Effective mass along ∇x from the ground state's density, in a hexagonal lattice with plane group p31m

In the infinite continuum, H = −∇² + (∇²√ρ)/√ρ has ground state √ρ, where

ρ = 1 + 0.15 C₁ + 0.25 C₂
C₁ = sin(2x − y) − sin(x − 2y) − sin(x + y)
C₂ = cos(3x − 2y) + cos(3x − y) + cos(2x − 3y) + cos(2x + y) + cos(x − 3y) + cos(x + 2y)

The coordinates are the phases of the reciprocal basis vectors, in which ∇² = ∂x² + ∂x∂y + ∂y². For small k along ∇x the lowest band is φ|k|². Bound φ = m/m*, which is also a mean-field condensate's superfluid fraction at this density.

Bounds are rounded outwards (lower ones down, upper ones up). Percentages come from the printed numbers.

For periodic u, the state √ρ exp(iκ(x + u)) has energy κ²J, where J = ⟨ρ|∇(x + u)|²⟩ is a mean over the cell. The best u is exact to order κ², so φ = min J. Subdividing the cell proves 0.12 ≤ ρ ≤ 2.51, so φ ≥ 0.12. By Cauchy–Schwarz, any conserved current also gives a lower bound. A uniform one gives φ ≥ 1/⟨1/ρ⟩ ≥ 0.75. At fixed x, ρ averages to 1, so no u(x) improves on φ ≤ 1.

Any u has a residual r = ∇·ρ∇(x + u), and correcting it would lower J by exactly ⟨r (−∇·ρ∇)⁻¹ r⟩. Replacing ρ there by its extremes puts the minimum between J − R/0.12 and J − R/2.51, where R = ⟨r (−∇²)⁻¹ r⟩. These 33 waves are needed, with −∇²f = tf:

wave | t | mean square
f₁ = cos(2x − y) − cos(x + y) | 3 | 1
f₂ = sin(3x − y) + sin(2x + y) | 7 | 1
f₃ = sin(3x − 2y) + sin(x + 2y) | 7 | 1
f₄ = sin(2x − 3y) − sin(x − 3y) | 7 | 1
f₅ = sin x | 1 | 1/2
f₆ = cos y − cos(x − y) | 1 | 1
f₇ = sin y + sin(x − y) | 1 | 1
f₈ = sin(2x − y) + sin(x + y) | 3 | 1
f₉ = cos 2y − cos(2x − 2y) | 4 | 1
f₁₀ = cos(3x − y) − cos(2x + y) | 7 | 1
f₁₁ = cos(3x − 2y) − cos(x + 2y) | 7 | 1
f₁₂ = cos(2x − 3y) − cos(x − 3y) | 7 | 1
f₁₃ = sin 3x | 9 | 1/2
f₁₄ = sin 3y + sin(3x − 3y) | 9 | 1
f₁₅ = sin(4x − 2y) + sin(2x + 2y) | 12 | 1
f₁₆ = cos(4x − y) − cos(3x + y) | 13 | 1
f₁₇ = cos(4x − 3y) − cos(x + 3y) | 13 | 1
f₁₈ = cos(3x − 4y) − cos(x − 4y) | 13 | 1
f₁₉ = sin 4x | 16 | 1/2
f₂₀ = cos 4y − cos(4x − 4y) | 16 | 1
f₂₁ = sin 4y + sin(4x − 4y) | 16 | 1
f₂₂ = cos(5x − 2y) − cos(3x + 2y) | 19 | 1
f₂₃ = cos(5x − 3y) − cos(2x + 3y) | 19 | 1
f₂₄ = cos(3x − 5y) − cos(2x − 5y) | 19 | 1
f₂₅ = sin(5x − y) + sin(4x + y) | 21 | 1
f₂₆ = sin(5x − 4y) + sin(x + 4y) | 21 | 1
f₂₇ = sin(4x − 5y) − sin(x − 5y) | 21 | 1
f₂₈ = sin 5x | 25 | 1/2
f₂₉ = sin 5y + sin(5x − 5y) | 25 | 1
f₃₀ = sin(6x − 3y) + sin(3x + 3y) | 27 | 1
f₃₁ = sin(6x − 2y) + sin(4x + 2y) | 28 | 1
f₃₂ = sin(6x − 4y) + sin(2x + 4y) | 28 | 1
f₃₃ = sin(4x − 6y) − sin(2x − 6y) | 28 | 1

∇x·∇C₁ = 1.5 f₁ and ∇x·∇C₂ = −2.5 f₂ − 2 f₃ − 0.5 f₄. So u = 0 has r = 0.225 f₁ − 0.625 f₂ − 0.5 f₃ − 0.125 f₄ and R = 0.225²×1/3 + 0.625²×1/7 + 0.5²×1/7 + 0.125²×1/7 ≈ 0.1106, giving 0.07 ≤ φ ≤ 0.96, which gains nothing from below. Next vary u in f₁, f₂, f₃ and f₄.

−∇·(C₁∇f₁) = (3/4) f₈ − (9/2) f₁₃ − (9/4) f₁₄ + 3 f₁₅
−∇·(C₂∇f₁) = (3/4) f₆ − (3/4) f₁₁ − (3/4) f₁₂ − (9/4) f₁₆ + (9/4) f₁₈ − 3 f₂₀ + (15/4) f₂₂ + (15/4) f₂₃
−∇·(C₁∇f₂) = 2 f₉ + (11/4) f₁₀ + (17/4) f₁₇ − (23/4) f₂₂
−∇·(C₂∇f₂) = (7/4) f₃ + (7/4) f₄ + (1/4) f₇ + 3 f₁₅ + 4 f₂₁ + (21/4) f₂₅ + (21/4) f₂₆ + (25/2) f₂₈ + (27/4) f₃₀ + 7 f₃₁
−∇·(C₁∇f₃) = −(5/4) f₆ − (11/4) f₁₂ + (17/4) f₁₆ − 5 f₂₀ − (23/4) f₂₃
−∇·(C₂∇f₃) = (7/4) f₂ − (7/4) f₄ − (1/4) f₇ + (3/4) f₈ + 8 f₁₉ + (21/4) f₂₅ + (21/4) f₂₇ + (25/4) f₂₉ + (27/4) f₃₀ + 7 f₃₂
−∇·(C₁∇f₄) = (5/4) f₆ + 2 f₉ + (11/4) f₁₁ + (17/4) f₁₈ + 5 f₂₀ + (23/4) f₂₄
−∇·(C₂∇f₄) = (7/4) f₂ − (7/4) f₃ + (1/2) f₅ − (3/4) f₈ + 3 f₁₅ − 4 f₂₁ + (21/4) f₂₆ − (21/4) f₂₇ + (25/4) f₂₉ + 7 f₃₃

With coefficients c₁, c₂, c₃ and c₄, J = 1 − 0.45 c₁ + 1.25 c₂ + c₃ + 0.25 c₄ + 3 c₁² + 7 c₂² + 0.875 c₂c₃ + 0.875 c₂c₄ + 7 c₃² − 0.875 c₃c₄ + 7 c₄². Near its minimum, u = 0.075 f₁ − 0.084 f₂ − 0.067 f₃ − 0.017 f₄ has J ≈ 0.895 and
r = −0.00025 f₂ − 0.0016875 f₃ + 0.0014375 f₄ + 0.002125 f₅ − 0.0234375 f₆ + 0.0010625 f₇ + 0.0009375 f₈ + 0.0303 f₉ + 0.03465 f₁₀ + 0.021075 f₁₁ − 0.013575 f₁₂ + 0.050625 f₁₃ + 0.0253125 f₁₄ + 0.042 f₁₅ + 0.0849 f₁₆ + 0.05355 f₁₇ − 0.03135 f₁₈ + 0.134 f₁₉ + 0.01875 f₂₀ + 0.067 f₂₁ − 0.1427625 f₂₂ − 0.1281 f₂₃ + 0.0146625 f₂₄ + 0.1981875 f₂₅ + 0.1325625 f₂₆ + 0.065625 f₂₇ + 0.2625 f₂₈ + 0.13125 f₂₉ + 0.2548125 f₃₀ + 0.147 f₃₁ + 0.11725 f₃₂ + 0.02975 f₃₃.
Then R ≈ 0.01375 (its largest parts being 17% from f₃₀, 14% from f₂₅ and 10% from f₂₈), so 0.78 ≤ φ ≤ 0.89. The best u has the symmetry of ∇x·∇ρ, and all such waves up to a cutoff give:

symmetrized waves in u | J ≤ | φ ≥ | φ ≤ | width/(1 − φ) | time
14 with t ≤ 7 | 0.90 | 0.78 | 0.89 | 90% | 1 ms
34 with t ≤ 19 | 0.890 | 0.816 | 0.886 | 57% | 1 ms
78 with t ≤ 43 | 0.8799 | 0.8698 | 0.8794 | 7.9% | 6 ms
175 with t ≤ 97 | 0.87829 | 0.87766 | 0.87826 | 0.49% | 8 ms
376 with t ≤ 211 | 0.878180 | 0.878145 | 0.878178 | 0.027% | 16 ms

So 1.138721 ≤ m*/m ≤ 1.138765. Second order in ρ − 1 gives 1 − 0.1106, which is provably too high, by about 9.2% of 1 − φ.

Changing the modulation gives:

ρ | second order | certified φ
1 + 0.075 C₁ + 0.125 C₂ | 0.972 | [0.972, 0.973]
1 − 0.075 C₁ − 0.125 C₂ | 0.972 | [0.970, 0.971]
1 + 0.25 C₂ | 0.906 | [0.901, 0.902]
1 + 0.15 C₁ | 0.983 | [0.982, 0.983]